Effective mass along ∇x from the ground state's density, in a simple cubic lattice with space group Pa3̄

In the infinite continuum, H = −∇² + (∇²√ρ)/√ρ has ground state √ρ, where

ρ = 1 − 0.8 C₁ − 0.1 C₂
C₁ = cos x cos y cos z
C₂ = cos(2x + y) − cos(2x − y) + cyclic

For small k along ∇x the lowest band is φ|k|². Bound φ = m/m*, which is also a mean-field condensate's superfluid fraction at this density. “+ cyclic” adds the two images, under x → y → z → x, of all the terms before it in its sum.

Bounds and percentage ranges are rounded outwards (lower limits down, upper ones up). Percentages come from the printed numbers.

For periodic u, the state √ρ exp(iκ(x + u)) has energy κ²J, where J = ⟨ρ|∇(x + u)|²⟩ is a mean over the cell. The best u is exact to order κ², so φ = min J. Subdividing the cell proves 0.19 ≤ ρ ≤ 1.81, so φ ≥ 0.19. By Cauchy–Schwarz, any conserved current also gives a lower bound. A uniform one gives φ ≥ 1/⟨1/ρ⟩ ≥ 0.86, and straight streamlines (Leggett) the mean of each line's harmonic mean, φ ≥ 0.88. At fixed x, ρ averages to 1, so no u(x) improves on φ ≤ 1.

Any u has a residual r = ∇·ρ∇(x + u), and correcting it would lower J by exactly ⟨r (−∇·ρ∇)⁻¹ r⟩. Replacing ρ there by its extremes puts the minimum between J − R/0.19 and J − R/1.81, where R = ⟨r (−∇²)⁻¹ r⟩. These 21 waves are needed, with −∇²f = tf:

wave | t | mean square
f₁ = sin x cos y cos z | 3 | 1/8
f₂ = cos 2x sin y | 5 | 1/4
f₃ = cos x sin 2z | 5 | 1/4
f₄ = cos y sin z | 2 | 1/4
f₅ = sin 2x | 4 | 1/2
f₆ = cos 2x cos y sin z | 6 | 1/8
f₇ = cos x sin 2y cos z | 6 | 1/8
f₈ = sin x sin y sin 2z | 6 | 1/8
f₉ = sin 2x cos 2y | 8 | 1/4
f₁₀ = sin 2x cos 2z | 8 | 1/4
f₁₁ = cos y sin 3z | 10 | 1/4
f₁₂ = sin 2x cos 2y cos 2z | 12 | 1/8
f₁₃ = cos 3x sin 2y cos z | 14 | 1/8
f₁₄ = sin 3x sin y sin 2z | 14 | 1/8
f₁₅ = cos 2x cos 3y sin z | 14 | 1/8
f₁₆ = cos 2x cos y sin 3z | 14 | 1/8
f₁₇ = sin x sin 3y sin 2z | 14 | 1/8
f₁₈ = cos x sin 2y cos 3z | 14 | 1/8
f₁₉ = sin 4x | 16 | 1/2
f₂₀ = sin 4x cos 2y | 20 | 1/4
f₂₁ = sin 2x cos 4z | 20 | 1/4

∇x·∇C₁ = −f₁ and ∇x·∇C₂ = −4 f₂ − 2 f₃. So u = 0 has r = 0.8 f₁ + 0.4 f₂ + 0.2 f₃ and R = 0.8²×(1/8)/3 + 0.4²×(1/4)/5 + 0.2²×(1/4)/5 ≈ 0.036667, giving 0.807 ≤ φ ≤ 0.980, which gains nothing from below. Next vary u in f₁, f₂ and f₃.

−∇·(C₁∇f₁) = (1/4) f₅ + (1/2) f₉ + (1/2) f₁₀ + (3/4) f₁₂
−∇·(C₂∇f₁) = f₆ − f₇ − f₈ − 2 f₁₁ + 3 f₁₃ + 3 f₁₆ − 3 f₁₇
−∇·(C₁∇f₂) = f₇ + 2 f₁₃
−∇·(C₂∇f₂) = −3 f₆ + 3 f₈ − 7 f₁₄ + 7 f₁₅ − 4 f₁₉ + 5 f₂₀
−∇·(C₁∇f₃) = (1/2) f₄ + f₆ + (3/2) f₁₁ + 2 f₁₆
−∇·(C₂∇f₃) = −f₅ − 3 f₇ − 3 f₈ − 7 f₁₄ + 7 f₁₈ + 5 f₂₁

With coefficients c₁, c₂ and c₃, J = 1 − 0.2 c₁ − 0.2 c₂ − 0.1 c₃ + 0.375 c₁² + 1.25 c₂² + 1.25 c₃². Near its minimum, u = 0.27 f₁ + 0.08 f₂ + 0.04 f₃ has J ≈ 0.9633 and
r = −0.01 f₁ + 0.016 f₄ + 0.05 f₅ + 0.035 f₆ + 0.025 f₇ − 0.015 f₈ + 0.108 f₉ + 0.108 f₁₀ − 0.006 f₁₁ + 0.162 f₁₂ + 0.209 f₁₃ − 0.084 f₁₄ + 0.056 f₁₅ + 0.145 f₁₆ − 0.081 f₁₇ + 0.028 f₁₈ − 0.032 f₁₉ + 0.04 f₂₀ + 0.02 f₂₁.
Then R ≈ 0.00219 (its largest parts being 18% from f₁₃, 17% from f₉ and 17% from f₁₀), so 0.951 ≤ φ ≤ 0.963. The best u has the symmetry of ∇x·∇ρ, and all such waves up to a cutoff give:

symmetrized waves in u | J ≤ | φ ≥ | φ ≤ | width/(1 − φ) | time
7 with t ≤ 5 | 0.9630 | 0.9532 | 0.9620 | 22% | 2 ms
16 with t ≤ 9 | 0.9622 | 0.9558 | 0.9616 | 15% | 0.9 ms
38 with t ≤ 17 | 0.96093 | 0.96001 | 0.96084 | 2.1% | 1 ms
86 with t ≤ 29 | 0.96073 | 0.96056 | 0.96071 | 0.38% | 2 ms
193 with t ≤ 51 | 0.960685 | 0.960664 | 0.960683 | 0.048% | 3 ms
426 with t ≤ 86 | 0.9606794 | 0.9606776 | 0.9606792 | 0.0041% | 11 ms

So 1.0409302 ≤ m*/m ≤ 1.0409320. Second order in ρ − 1 gives 1 − 0.036667, which is provably too high, by 6.7% to 6.8% of 1 − φ.

Changing the modulation gives:

ρ | second order | certified φ
1 − 0.4 C₁ − 0.05 C₂ | 0.9908 | [0.9906, 0.9907]
1 − 0.1 C₂ | 0.9900 | [0.9898, 0.9899]
1 − 0.8 C₁ | 0.9733 | [0.9716, 0.9717]